Building Bazley's bound for ¹A₁, ³B₂ and ¹B₂ in He₂H³⁺ (isosceles triangle with apex angle 120°, R = 2.5 bohr)

Two electrons move in the continuum around fixed nuclei: He(1) and He(2) are each a distance R from H, at an angle of 120°, where R = 2.5. In atomic units Ĥ = h₁ + h₂ + 1/r₁₂, with h = −∇²/2 − 2/r_He(1) − 1/r_H − 2/r_He(2). Energies omit the nuclear repulsion, 2·2/2.5 + 4/4.33 ≈ 2.524. The point group is C2v, with He(1) at (0, 2.17, −0.25), H at (0, 0, 1.00) and He(2) at (0, −2.17, −0.25). In each of the sectors ¹A₁ (totally symmetric), ³B₂ (transforming like y) and ¹B₂, the levels are E₀ ≤ E₁ ≤ …, with each multiplet counted once. Which configurations carry the lower bound on E₀?

Bounds are rounded outwards (lower ones down, upper ones up), and M's diagonal is rounded up with a margin. Gaps and percentages come from the printed numbers.

The states of h below −0.77 are counted by the eigenvalues above 1 of its Birman–Schwinger kernel. Expanding that in 1518 Sturmians, with a bound on the rest, shows that eigenvalue number 18 is at most 0.973, so there are only 17: 8×a₁ + 4×b₂ + 4×b₁ + a₂. Gaussian orbitals |i⟩ approximate those, and 3×b₂ + a₂ + 4×a₁ + 2×b₁ more, marked °, allow for correlation. Bounds on their residuals prove h ≥ Σ eᵢ|i⟩⟨i| − 0.77(1 − P), where P projects on all 27. These are the main ones used below, with their radius about the centre of charge, their mean inverse distance from each kind of centre (which shows where they sit) and their e:

orbital | √⟨r²⟩ | ⟨1/r_He(1)⟩ | ⟨1/r_H⟩ | e
1a₁ | 2.25 | 1.09 | 0.43 | −2.8851
1b₂ | 2.29 | 1.12 | 0.41 | −2.8658
2a₁ | 1.65 | 0.48 | 1.13 | −1.9983
3a₁ | 2.35 | 0.42 | 0.47 | −1.4434
4a₁ | 3.6 | 0.36 | 0.35 | −1.1662
3b₂ | 3.5 | 0.42 | 0.35 | −1.1185
4b₂ | 3.3 | 0.44 | 0.31 | −1.0718
9a₁° | 3.4 | 0.53 | 0.46 | −0.5823
6b₂° | 3.5 | 0.52 | 0.37 | −0.5525
7b₂° | 3.4 | 0.92 | 0.32 | −0.4306
12a₁° | 3.5 | 0.60 | 0.40 | −0.2779

Without repulsion a configuration has its bare energy, the sum of its e. A state with an electron outside P is only known to lie above −2.8851 − 0.77 = −3.6551, a ceiling on every bound from these orbitals. Bazley's projection restores part of the repulsion: by Cauchy–Schwarz, 1/r₁₂ is at least the operator that is (Q r₁₂ Q)⁻¹ on a set Q of configurations and 0 elsewhere, so that replacement lowers every level. A bound is set either by an eigenvalue of the matrix inside Q or by something left outside. Q starts from the lowest configuration. Each later step adds the lowest one outside if that holds the bound down, and otherwise the one that gains most at that step. The first few give a certificate: with their bare energies D on a diagonal and a rounded matrix M ≥ Q r₁₂ Q, completing squares in D + M⁻¹ − x leaves as many negative ones as there are eigenvalues below x. That is done with the exact M⁻¹ and shown rounded, without terms under 0.0005, and rounding M and x can leave it a little below the table's row for the same configurations. The conclusions use each table's last row, and not these short certificates.

¹A₁ has 12·13/2 (a₁⊗a₁) + 7·8/2 (b₂⊗b₂) + 6·7/2 (b₁⊗b₁) + 2·3/2 (a₂⊗a₂) = 130 configurations. From above, 128 correlated Gaussians give −5.5094, which leaves 0.2608 to recover from bare (1a₁)².

added to Q | its bare energy | bound set by | E₀ ≥ | recovered
(1a₁)² | −2.8851 − 2.8851 = −5.7702 | (1b₂)² | −5.7316 | 14.8%
(1b₂)² | −2.8658 − 2.8658 = −5.7316 | Q's matrix | −5.5174 | 96.9%
1a₁ 2a₁ | −2.8851 − 1.9983 = −4.8834 | Q's matrix | −5.5157 | 97.6%
1b₂ 3b₂ | −2.8658 − 1.1185 = −3.9843 | Q's matrix | −5.5143 | 98.1%
1b₂ 6b₂° | −2.8658 − 0.5525 = −3.4183 | Q's matrix | −5.5134 | 98.5%
1a₁ 4a₁ | −2.8851 − 1.1662 = −4.0513 | Q's matrix | −5.5130 | 98.6%
1a₁ 3a₁ | −2.8851 − 1.4434 = −4.3285 | Q's matrix | −5.5126 | 98.8%
all 130 |  | Q's matrix | −5.5113 | 99.3%

For the first three, with x = −5.517:

rows of M | rows of M⁻¹, to four decimals | diagonal of D + M⁻¹ − x
2.70  −1.57  0.09 | 0.5615  0.3311  0.0403 | 0.3083
−1.57  2.72  −0.47 | 0.3311  0.5747  0.0921 | 0.3601
0.09  −0.47  2.61 | 0.0403  0.0921  0.3983 | 1.0319

The quadratic form is about 1.032(v₃ + 0.039v₁ + 0.089v₂)² + 0.352(v₂ + 0.931v₁)² + 0.0020v₁². Outside Q nothing is below 1a₁ 3a₁ at −4.3285, so E₀ ≥ −5.517, against the table's −5.5157. Ignoring everything outside Q, (1a₁)² alone, with its own ⟨r₁₂⟩, would give the false −5.7702 + 1/2.688 ≈ −5.398. Using only M's diagonal would give −5.400, which is 0.1094 above the upper bound.

³B₂ has 12·7 (a₁⊗b₂) + 6·2 (b₁⊗a₂) = 96 configurations. From above, 128 correlated Gaussians give −5.5089, which leaves 0.2420 to recover from bare 1a₁ 1b₂.

added to Q | its bare energy | bound set by | E₀ ≥ | recovered
1a₁ 1b₂ | −2.8851 − 2.8658 = −5.7509 | Q's matrix | −5.5170 | 96.7%
1b₂ 2a₁ | −2.8658 − 1.9983 = −4.8641 | Q's matrix | −5.5151 | 97.4%
1a₁ 3b₂ | −2.8851 − 1.1185 = −4.0036 | Q's matrix | −5.5136 | 98.1%
1a₁ 6b₂° | −2.8851 − 0.5525 = −3.4376 | Q's matrix | −5.5127 | 98.4%
1b₂ 3a₁ | −2.8658 − 1.4434 = −4.3092 | Q's matrix | −5.5123 | 98.6%
1b₂ 4a₁ | −2.8658 − 1.1662 = −4.0320 | Q's matrix | −5.5119 | 98.8%
1b₂ 9a₁° | −2.8658 − 0.5823 = −3.4481 | Q's matrix | −5.5117 | 98.8%
all 96 |  | Q's matrix | −5.5108 | 99.2%

For the first three, with x = −5.515:

rows of M | rows of M⁻¹, to four decimals | diagonal of D + M⁻¹ − x
4.29  −0.39  −0.37 | 0.2377  0.0309  0.0212 | 0.0018
−0.39  2.79  0.31 | 0.0309  0.3658  −0.0276 | 1.0167
−0.37  0.31  3.70 | 0.0212  −0.0276  0.2747 | 1.7861

The quadratic form is about 1.786(v₃ + 0.012v₁ − 0.015v₂)² + 1.016(v₂ + 0.031v₁)² + 0.0006v₁². Outside Q nothing is below 1b₂ 3a₁ at −4.3092, so E₀ ≥ −5.515, against the table's −5.5136.

¹B₂ has 12·7 (a₁⊗b₂) + 6·2 (b₁⊗a₂) = 96 configurations. From above, 256 correlated Gaussians give −4.7248, which leaves 1.0261 to recover from bare 1a₁ 1b₂.

added to Q | its bare energy | bound set by | E₀ ≥ | recovered
1a₁ 1b₂ | −2.8851 − 2.8658 = −5.7509 | 1b₂ 2a₁ | −4.8641 | 86.4%
1b₂ 2a₁ | −2.8658 − 1.9983 = −4.8641 | Q's matrix | −4.8625 | 86.6%
1a₁ 4b₂ | −2.8851 − 1.0718 = −3.9569 | Q's matrix | −4.8568 | 87.1%
1a₁ 7b₂° | −2.8851 − 0.4306 = −3.3157 | Q's matrix | −4.8498 | 87.8%
1b₂ 4a₁ | −2.8658 − 1.1662 = −4.0320 | Q's matrix | −4.8426 | 88.5%
1b₂ 9a₁° | −2.8658 − 0.5823 = −3.4481 | Q's matrix | −4.8356 | 89.2%
1b₂ 12a₁° | −2.8658 − 0.2779 = −3.1437 | Q's matrix | −4.8325 | 89.5%
all 96 |  | Q's matrix | −4.7866 | 94.0%

For the first three, with x = −4.859:

rows of M | rows of M⁻¹, to four decimals | diagonal of D + M⁻¹ − x
1.127  −0.281  −0.190 | 0.9223  0.1032  0.0550 | 0.0304
−0.281  2.629  −0.221 | 0.1032  0.3939  0.0296 | 0.3888
−0.190  −0.221  3.598 | 0.0550  0.0296  0.2827 | 1.1848

The quadratic form is about 1.185(v₃ + 0.046v₁ + 0.025v₂)² + 0.388(v₂ + 0.262v₁)² + 0.0011v₁². Outside Q nothing is below 1b₂ 3a₁ at −4.3092, so E₀ ≥ −4.859, against the table's −4.8568.

Taking out of the full Q every configuration with an orbital of one symmetry lowers the bounds by:

orbitals | ¹A₁ | ³B₂ | ¹B₂
a₁ | 0.2589 (to bare (1a₁)²) | 0.2401 (to bare 1a₁ 1b₂) | 0.9643 (to bare 1a₁ 1b₂)
b₂ | 0.2203 (to bare (1b₂)²) | 0.2401 (to bare 1a₁ 1b₂) | 0.9643 (to bare 1a₁ 1b₂)
b₁ | 0.0001 | 0.0001 | 0.0086
a₂ | under 0.0001 | 0.0001 | 0.0086

The full bounds took 26 s. In the vector that attains each (uncertified), the slack comes from the projected repulsion and from replacing h by e. Those two parts reach from the unrounded bound up to that vector's own true energy, and so need not add up to the gap to the Gaussians' upper bound. That gap is also given relative to the ionization energy (the ion's ground energy, from a separate trial function, less this level's upper bound: −2.884 + 5.509 = 2.625 for ¹A₁, −2.884 + 5.508 = 2.624 for ³B₂, −2.884 + 4.724 = 1.840 for ¹B₂).

sector | leading weights | true − projected repulsion | ⟨h₁ + h₂⟩ − bare | gap
¹A₁ | (1a₁)² 0.528, (1b₂)² 0.470, 1a₁ 2a₁ 0.00098 | 0.2394 − 0.2392 = 0.0002 | 0.0016 | 0.0019 (0.072%)
³B₂ | 1a₁ 1b₂ 0.998, 1b₂ 2a₁ 0.00099, 1a₁ 3b₂ 0.00012 | 0.2388 − 0.2386 = 0.0002 | 0.0016 | 0.0019 (0.072%)
¹B₂ | 1a₁ 1b₂ 0.871, 1b₂ 2a₁ 0.108, 1b₂ 4a₁ 0.0049 | 0.9022 − 0.8257 = 0.0765 | 0.0059 | 0.0618 (3.4%)